Which of P, Q, G, T1 and T2 are needed: H₈⁻ on a cubic lattice with spacing 1.00 Å

H₈⁻, on the sites (0,1,0), (1,0,1), (1,1,0), (1,1,1), (1,1,2), (1,2,1), (1,3,1), (2,1,2) of a cubic lattice with spacing 1.00 Å. We keep all 9 electrons, in 8 atom-centred combinations of ROHF/cc-pVDZ orbitals of the doublet. They are 1 = s(H1), 2 = s(H2), 3 = s(H3), 4 = s(H4), 5 = s(H5), 6 = s(H6), 7 = s(H7), 8 = s(H8).

H = Σ h_pq E_pq + ½ Σ (pq|rs)(E_pq E_rs − δ_qr E_ps), where E_pq = a_p†a_q + b_p†b_q, and a and b annihilate up and down electrons. Our bounds are for this finite model, defined by these rounded integrals, with h_pq = h_qp, (pq|rs) = (qp|rs) = (rs|pq) and all others zero. Repulsion integrals under 6 were replaced by their mean field. All energies are in millihartree.
h11 = −2378, h22 = −2520, h33 = −2637, h44 = −3213, h55 = −2637, h66 = −2864, h77 = −2134, h88 = −2378, h12 = −49, h13 = −246, h14 = −56, h15 = 46, h16 = −31, h17 = 2, h18 = 49, h23 = −80, h24 = −227, h25 = −80, h26 = 73, h27 = −19, h28 = −49, h34 = −263, h35 = 45, h36 = −64, h37 = 2, h38 = 46, h45 = −263, h46 = −271, h47 = 60, h48 = −56, h56 = −64, h57 = 2, h58 = −246, h67 = −252, h68 = −31, h78 = 2
(11|11) = 573, (11|22) = 274, (11|33) = 375, (11|44) = 340, (11|55) = 238, (11|66) = 287, (11|77) = 203, (11|88) = 195, (22|22) = 695, (22|33) = 320, (22|44) = 440, (22|55) = 320, (22|66) = 250, (22|77) = 165, (22|88) = 274, (33|33) = 666, (33|44) = 435, (33|55) = 258, (33|66) = 339, (33|77) = 220, (33|88) = 238, (44|44) = 953, (44|55) = 435, (44|66) = 471, (44|77) = 247, (44|88) = 340, (55|55) = 666, (55|66) = 339, (55|77) = 220, (55|88) = 375, (66|66) = 855, (66|77) = 441, (66|88) = 287, (77|77) = 728, (77|88) = 203, (88|88) = 573
(13|13) = 18, (14|14) = 7, (15|15) = 7, (18|18) = 6, (24|24) = 11, (34|34) = 11, (35|35) = 10, (38|38) = 7, (45|45) = 11, (46|46) = 10, (48|48) = 7, (58|58) = 18, (67|67) = 11
(11|12) = 12, (11|13) = 41, (11|14) = 18, (11|15) = −26, (11|18) = 20, (11|35) = 9, (11|38) = −10, (11|48) = −6, (11|58) = −9, (22|12) = 16, (22|15) = −9, (22|23) = 10, (22|25) = 10, (22|26) = 9, (22|28) = 16, (22|34) = 9, (22|38) = −9, (22|45) = 9, (22|46) = −13, (33|13) = 39, (33|15) = −9, (33|23) = 6, (33|34) = 16, (33|35) = 38, (33|38) = −36, (33|45) = −7, (33|56) = −6, (33|58) = −8, (44|12) = 9, (44|13) = 11, (44|15) = −19, (44|18) = −8, (44|23) = 8, (44|24) = −15, (44|25) = 8, (44|28) = 9, (44|34) = 10, (44|35) = 12, (44|38) = −19, (44|45) = 10, (44|46) = −7, (44|58) = 11, (44|67) = −14, (55|13) = −8, (55|15) = −36, (55|25) = 6, (55|34) = −7, (55|35) = 38, (55|36) = −6, (55|38) = −9, (55|45) = 16, (55|58) = 39, (66|13) = 7, (66|15) = −9, (66|16) = −7, (66|24) = −15, (66|26) = 19, (66|34) = 8, (66|38) = −9, (66|45) = 8, (66|46) = 16, (66|47) = −8, (66|58) = 7, (66|67) = −12, (66|68) = −7, (77|26) = 7, (77|47) = 10, (77|67) = −9, (88|13) = −9, (88|14) = −6, (88|15) = −10, (88|18) = 20, (88|28) = 12, (88|35) = 9, (88|38) = −26, (88|48) = 18, (88|58) = 41

We want the energy E of the lowest doublet to within 7. In which order should the standard conditions be added, and which make others redundant? The variational 2-RDM (two-electron reduced density matrix) lower bound, or bootstrap, is a semidefinite program. Its unknowns are the one- and two-body moments (expectation values), and it minimizes ⟨H⟩ under conditions that the true state meets. The moments that it finds, the minimizer, need not be those of any state. They can be taken real, and averaged over spin rotations. For an open shell, averaging over rotations makes the program smaller but the bound weaker. They obey the sum rules ⟨N⟩ = 9, ⟨E_pq N⟩ = 9⟨E_pq⟩ and ⟨S²⟩ = ¾. The usual conditions are ⟨O†O⟩ ≥ 0 for every O that removes two electrons (the P condition), adds two (Q) or moves one (G), and each splits into a singlet and a triplet block by the spin of O. We start with P alone. We leave aside doublet T2, which is by far the largest block. At each step we try several further conditions, and keep the cheapest that meets the target, or else the cheapest that gains at least two thirds as much as the best.

For orbital 1, say, α1 = a1†a1, β1 = b1†b1, α1′ = 1 − α1, n1 = E11, m1 = 2 − n1, q1 = n1 − 1, S1 is its spin, and s1 projects on single occupation. A configuration lists the number of electrons in each orbital. The upper bound comes from a trial state, here the lowest doublet eigenvector, at −13820.025. Its main configurations, with their weights rounded down, are 21111111 4.4%, 11111112 4.4%, 11211111 3.8%, 11112111 3.8%, 21110112 2.0%, 21011112 2.0%. Numbers are computed in floating point unless they are called proved. Proved bounds are rounded outwards. Unproved energies and gains can be off by 1 in their last digit, as we round them so that they add up. Working uses the printed numbers, an expectation value given without working uses the unrounded moments, and a 0 may be a small number rounded.

Step 1. P alone gives −18187.103, which leaves a gap of 4367.078. We show a few of the moments, rounded, in units of 10⁻³. We mostly pick ones that differ a lot from the trial state's, or that a test below depends on.
moment | meaning | trial state | minimizer
s3 | s(H3) singly occupied | 577 | 1919
s5 | s(H5) singly occupied | 577 | 1919
q3q5 | excess electrons in s(H3) times excess electrons in s(H5) | −71 | 5396
S2·S6 | spin correlation of s(H2) and s(H6) | −7 | −1283
S4·S7 | spin correlation of s(H4) and s(H7) | 1 | −1369
E31 | an electron from s(H1) to s(H3) | 594 | 1630
E85m5 | an electron from s(H5) to s(H8), times holes in s(H5) | 239 | 1634
Against the trial state, the minimizer changes the terms of H that move no electrons by −2191.37. Among the others, it saves most on moving an electron from s(H1) to s(H3) (−725.92), then an electron from s(H5) to s(H8) (−725.92), then an electron from s(H3) to s(H4) (−266.57).

To find the numbered tests, we scan thousands of simple inequalities at the minimizer, and pick a few that it breaks, favouring short ones with a large estimated gain.

(1) An orbital that is empty or doubly occupied acts as a spin ½ (Anderson's pseudospin), which adding a pair flips. W = ¼[(n3 − 1)(n5 − 1) + (E35² + E53²)] is a product of the pseudospins of s(H3) and s(H5). It is ¼ or −¾ if neither is singly occupied, and otherwise 0. So W ≤ ¼(1 − s3).
⟨¼(1 − s3) − W⟩ = ⟨¼ − ¼ s3 − ¼ q3q5 − ½ E53²⟩ = 250 − ¼(1919) − ¼(5396) − ½(2) ≈ −1580, which is impossible. The trial state gives 108.

(2) This tests the amplitude for moving an electron from s(H5) to s(H8) with the Q operators u = a5†b5† and v = a5†b8†.
⟨u†u⟩ = ⟨α5′β5′⟩ = ⟨1 − α5 − β5 + α5β5⟩ = 1000 − 961 − 961 + 1 = −921, which is already impossible
⟨v†v⟩ = ⟨α5′β8′⟩ = ⟨1 − α5 − β8 + α5β8⟩ = 1000 − 961 − 707 + 3 = −665, which is already impossible
⟨u†v⟩ = ⟨−b8†b5 + b8†b5α5⟩ = −815 + (−2) = −817
For O = u + v, ⟨O†O⟩ = −921 + (−665) + 2(−817) = −3220, which is impossible. The trial state gives 59.

Erdahl's T1 condition is ⟨O†O + OO†⟩ ≥ 0 for any sum O of products of three annihilators. The three-body terms cancel. T2 is like T1, but for products of a creator followed by two annihilators. Doublet or quartet limits O to that spin.
A condition's cost is its number of Lagrange multipliers: one for an equation or inequality, and r(r + 1)/2 for each spin block with r rows, which makes 6304 for P, Q and G. Its least eigenvalue is that of its matrix at the current minimizer, in the moments' units, with a row for each distinct product of operators. Its gain is the rise in the bound when we add it and solve again.
condition | cost | least eigenvalue | gain
singlet Q | 666 | −3027 | 2825.722
triplet Q | 406 | −1620 | 2311.089
singlet G | 2080 | −12925 | 4106.086
triplet G | 2080 | −7027 | 3312.638
doublet T1 | 14196 | −3260 | 3590.901
quartet T1 | 1596 | −1747 | 1846.032
quartet T2 | 25200 | −7288 | 3867.227
We keep singlet Q, and the gap falls to 1541.356.

Step 2.
moment | meaning | trial state | minimizer
q2q3 | excess electrons in s(H2) times excess electrons in s(H3) | 11 | −961
q2q6 | excess electrons in s(H2) times excess electrons in s(H6) | −14 | 4552
S2·S4 | spin correlation of s(H2) and s(H4) | −280 | −432
S2·S6 | spin correlation of s(H2) and s(H6) | −7 | 1139
E43 | an electron from s(H3) to s(H4) | 392 | 621

(3) W = S2·S4 − 2 S2·S6 vanishes unless s(H2) has an unpaired electron. If only orbital 4 has one too, W ≥ −¾, and if only 6 has, W ≥ −½. If both have, W is −¼ in the quartet and ¼ ± ½√7 in the doublets. So, rounding down, W ≥ −(9/8) s2.
⟨(9/8) s2 + S2·S4 − 2 S2·S6⟩ = (9/8)(701) + (−432) − 2(1139) ≈ −1921, which is impossible. The trial state gives 464.

(4) This tests the amplitude for moving two electrons from s(H3) and s(H4) to s(H5) and s(H8) with the T1 operators u = a2a3a4 and v = a2a5a8, writing (u,v) for ⟨u†v + vu†⟩.
(u,u) = ⟨α2α3α4 + α2′α3′α4′⟩ = ⟨1 − α2 − α3 − α4 + α2α3 + α2α4 + α3α4⟩ = 1000 − 583 − 571 − 661 + 2 + 71 + 75 = −667, which is already impossible
(v,v) = ⟨α2α5α8 + α2′α5′α8′⟩ = ⟨1 − α2 − α5 − α8 + α2α5 + α2α8 + α5α8⟩ = 1000 − 583 − 571 − 516 + 2 + 3 + 4 = −661, which is already impossible
(u,v) = ⟨a5†a8†a4a3⟩ = −17
For O = u + v, (O,O) = −667 + (−661) + 2(−17) = −1362, which is impossible. The trial state gives 161.

condition | cost | least eigenvalue | gain
triplet Q | 406 | −1079 | 1285.613
singlet G | 2080 | −3096 | 1410.990
triplet G | 2080 | −1322 | 1268.404
doublet T1 | 14196 | −1006 | 1449.428
quartet T1 | 1596 | −1309 | 1346.469
quartet T2 | 25200 | −1909 | 1499.085
We keep triplet Q, and the gap falls to 255.743.

Step 3.
moment | meaning | trial state | minimizer
s7 | s(H7) singly occupied | 637 | 780
q2q6 | excess electrons in s(H2) times excess electrons in s(H6) | −14 | 1703
q4q7 | excess electrons in s(H4) times excess electrons in s(H7) | 2 | 1616
S2·S6 | spin correlation of s(H2) and s(H6) | −7 | −698
E81 | an electron from s(H1) to s(H8) | −135 | −237

(5) This tests the spins and occupations of s(H2) and s(H6) with the G operators u = α2, v = β6 and w = β2′.
⟨u†u⟩ = ⟨α2⟩ = 550
⟨v†v⟩ = ⟨β6⟩ = 485
⟨w†w⟩ = ⟨β2′⟩ = ⟨1 − β2⟩ = 1000 − 550 = 450
⟨u†v⟩ = ⟨α2β6⟩ = 926
⟨u†w⟩ = ⟨α2 − α2β2⟩ = 550 − 134 = 416
⟨v†w⟩ = ⟨β6 − β2β6⟩ = 485 − 461 = 24
For O = 2u − 2v − w, ⟨O†O⟩ = 4(550) + 4(485) + 450 − 8(926) − 4(416) + 4(24) = −4386, which is impossible. The trial state gives 1886.

(6) This tests a diagonal element of T2 on s(H4) and s(H7), with u = b4†a7b7.
(u,u) = ⟨β4′α7β7 + β4α7′β7′⟩ = ⟨β4 − β4α7 − β4β7 + α7β7⟩ = 486 − 784 − 568 + 167 = −699, which is impossible. The trial state gives 181.

condition | cost | least eigenvalue | gain
singlet G | 2080 | −1037 | 216.796
triplet G | 2080 | −690 | 127.459
doublet T1 | 14196 | −322 | 215.917
quartet T1 | 1596 | −245 | 139.606
quartet T2 | 25200 | −816 | 214.855
We keep singlet G, and the gap falls to 38.947.

Step 4.
moment | meaning | trial state | minimizer
S3·S5 | spin correlation of s(H3) and s(H5) | −56 | −92
S4·S6 | spin correlation of s(H4) and s(H6) | −38 | −72
E42 | an electron from s(H2) to s(H4) | 703 | 654
E64 | an electron from s(H4) to s(H6) | 289 | 312
E81 | an electron from s(H1) to s(H8) | −135 | −183
Against the trial state, the minimizer changes the terms of H that move no electrons by −51.67. Among the others, it saves most on moving an electron from s(H4) to s(H6) (−13.07), then an electron from s(H1) to s(H8) (−8.37), then an electron from s(H2) to s(H6) (−7.64).

(7) This tests the amplitude for moving an electron from s(H2) to s(H4) with the T1 operators u = a4a6a7, v = a2a6a7 and w = a2a4a6.
(u,u) = ⟨α4α6α7 + α4′α6′α7′⟩ = ⟨1 − α4 − α6 − α7 + α4α6 + α4α7 + α6α7⟩ = 13
(v,v) = ⟨α2α6α7 + α2′α6′α7′⟩ = ⟨1 − α2 − α6 − α7 + α2α6 + α2α7 + α6α7⟩ = 39
(w,w) = ⟨α2α4α6 + α2′α4′α6′⟩ = ⟨1 − α2 − α4 − α6 + α2α4 + α2α6 + α4α6⟩ = 61
(u,v) = ⟨−a4†a2 + a4†a2α6 + a4†a2α7⟩ = 27
(u,w) = ⟨−a7†a2 + a7†a2α4 + a7†a2α6⟩ = 29
(v,w) = ⟨a7†a4 − a7†a4α2 − a7†a4α6⟩ = 30
For O = 5u − 2v − w, (O,O) = 25(13) + 4(39) + 61 − 20(27) − 10(29) + 4(30) = −168, which is impossible. The trial state gives 43.

condition | cost | least eigenvalue | gain
triplet G | 2080 | −27 | 13.123
doublet T1 | 14196 | −35 | 13.402
quartet T1 | 1596 | −12 | 10.771
quartet T2 | 25200 | −41 | 24.470
We keep quartet T2, and the gap falls to 14.477.

Step 5.
moment | meaning | trial state | minimizer
s3 | s(H3) singly occupied | 577 | 603
S1·S8 | spin correlation of s(H1) and s(H8) | 41 | 26
S2·S7 | spin correlation of s(H2) and s(H7) | −7 | 1
E64 | an electron from s(H4) to s(H6) | 289 | 297
E81 | an electron from s(H1) to s(H8) | −135 | −159

condition | cost | least eigenvalue | gain
triplet G | 2080 | −1.4 | 0.291
doublet T1 | 14196 | −14 | 3.983
quartet T1 | 1596 | −1.0 | 0.101
The last addition has cut the gain of triplet G from 13.123 to 0.291. We keep doublet T1, and the gap falls to 10.494.

We stop here, at our limit of five steps.

The bound falls short of the target.

T2′ extends T2 by letting each of its two squares add its own single annihilators, on any of the same orbitals, to O.
We are left with singlet P, triplet P, singlet Q, triplet Q, singlet G, quartet T2 and doublet T1, which cost 43620 and leave 10.494. For comparison, P, Q and G leave 25.824, and all nine blocks leave 9.833. Adding all of T2′ to those, at a cost of 164856, would leave 0.881.

For the member of the multiplet with Sz = S, which S₊ annihilates, instead of the average over rotations, P, Q and G alone would cost 18200 and leave an energy gap of 17.068.

For the conditions that we kept, the Lagrange multipliers write H as a constant plus terms with nonnegative expectation values (a sum-of-squares certificate, too long to print). Rounding them and the trial state, checking in exact arithmetic and rounding the result outwards proves −13830.519 ≤ E ≤ −13820.024.
Evaluating the certificate in the trial state shows where the remaining gap is, rounded so as to add up: 0.324 in singlet P, 0.761 in singlet Q, 1.905 in singlet G, 4.077 in quartet T2 and 3.427 in doublet T1. The other conditions have under 0.001 each.